Is there a gap in a qutrit chain with the moves 01 ↔ 10 and 02 ↔ 11 ↔ 20?

Each site of an infinite chain has the states |0⟩, |1⟩, |2⟩, and H = Σhᵢ, where hᵢ acts on 2 consecutive sites as P₁ + P₂ + P₃, with orthogonal projectors on
P₁: 3|01⟩ + 2|10⟩
P₂: 3|02⟩ − |11⟩ + 2|20⟩
P₃: the span of |12⟩, |21⟩
Bound Δ, the infimum of the positive spectrum over all finite defects and domain walls between zero-energy states.

All bounds are rounded outwards (lower ones down, upper ones up). The percentage width comes from the printed bounds, as does the percentage after “at least”, which is rounded down.

The moves conserve the count N(1) + 2N(2). Up to period 3, the repeating patterns on which no term acts are 0 and 2.

Upper bounds. H maps a finite defect in such patterns only to other shapes and positions of it, and any positive level among these is at least Δ (z is the Bloch phase per step, tried at ±1). A search of hundreds of defects for low levels gave these examples:
- …000 1 000… only hops, in steps of 1. On it 13H = 13 + 6z + 6z⁻¹. At z = −1 this is 1/13.
- …222 0 222… and …222 11 222… form a closed class, which travels in steps of 1. On it 14H = [[13+6z+6z⁻¹,−2−3z⁻¹], [−2−3z,29]]. At z = −1 the lowest level is (15 − √197)/14 ≤ 0.06889.
- …000 2 000… reaches more than 1000 shapes. Keeping 3, 10, 40, 200, 1000 of them, always adding the narrowest neighbour (widths up to 3, 10, 40, 200, 1000), and minimizing ⟨H²⟩/⟨H⟩, which ignores zero modes, gives Δ ≤ 0.0663523, 0.0663523, 0.0663523, 0.0663523, 0.0663523, the last at z = −1.

On 3 sites, h₁+h₂ splits the strings on which it acts into connected classes:
001 010 100: [[9,6,0], [6,13,6], [0,6,4]]/13, eigenvalues 0, 7/13, 19/13
002 011 020 101 110 200: [[117,−39,78,0,0,0], [−39,139,−26,84,0,0], [78,−26,169,0,−39,78], [0,84,0,182,84,0], [0,0,−39,84,69,−26], [0,0,78,0,−26,52]]/182, characteristic polynomial x²(16562x⁴ − 66248x³ + 91619x² − 50742x + 9259), eigenvalues 0 (×2), 0.367, 0.739, 1.26, 1.63
012 021 102 111 120 201 210: [[308,0,84,0,0,0,0], [0,299,0,−39,0,78,0], [84,0,173,−39,78,0,0], [0,−39,−39,26,−26,−26,0], [0,0,78,−26,234,0,0], [0,78,0,−26,0,178,84], [0,0,0,0,0,84,238]]/182, eigenvalues 0.0433, 0.534, 0.556, 1.44, …
022 112 202 211 220: [[9,−3,6,0,0], [−3,15,−2,0,0], [6,−2,13,−3,6], [0,0,−3,15,−2], [0,0,6,−2,4]]/14, characteristic polynomial x(14x² − 22x + 7)(14x² − 34x + 19), eigenvalues 0, (11 − √23)/14, (17 − √23)/14, (11 + √23)/14, (17 + √23)/14
121 (and 1 more with this spectrum): 2
122 (and 1 more with this spectrum): 1

Lower bounds. Let εₘ be the least nonzero level of m consecutive terms with open ends. Terms more than 1 apart commute, so their products are ≥ 0, and ‖h‖ ≤ 1. Squaring the block and adding its translates, as Knabe did, then gives Δ ≥ (mεₘ − 1)/(m − 1), which no length below makes positive. More flexibly, a semidefinite program makes Σᵢⱼhᵢhⱼ/(m − |i − j|) − γΣhᵢ/m + Y⊗1 − 1⊗Y ≥ 0 on the block, where Y acts on the excited states of m − 1 terms, within each class of strings that they connect. Over all translates Y cancels and only distant products are missing, so H² ≥ γH and Δ ≥ γ.
m | largest matrix | εₘ ≥ | in the class of | unknowns in Y | γ | seconds
2 | 7 | 0.0433 | 012 | 4 | fails (≈ −0.68) | 0.02
3 | 19 | 0.0272 | 0012 | 55 | 0.0410 | 0.06
4 | 51 | 0.0220 | 00012 | 513 | 0.0663522 | 0.2
5 | 141 | 0.0200 | 000012 | – | not run | 0.05

What mattered at m = 4. Each version of that inequality is limited by a worst block state (uncertified), whose products at distance 0, 1, … add up to about the best γ, in units of its energy. With Y = 0 it has 37, 53, 9, 1% of its energy on successive terms, whereas Y forces equal shares.
version | % of its energy in the leading parts of h | products by distance | γ
Y = 0 | P₃: 39, P₁: 34, P₂: 27 | 1.000, −1.370, 0.111, 0.003 | none
no products beyond distance 1 | P₂: 45, P₃: 39, P₁: 16 | 1.000, −1.095 | none
full | P₂: 92, P₁: 8 | 1.0000, −0.9659, 0.0323, ≈0 | 0.0663522

So 0.0663522 ≤ Δ ≤ 0.0663523, a width of under 0.001% of the upper bound. The level ε₅ ≤ 0.0201, with 36, 52, 10, 2, <1% of its energy on successive terms, lies at least 69% below Δ: the ends put it inside the bulk gap.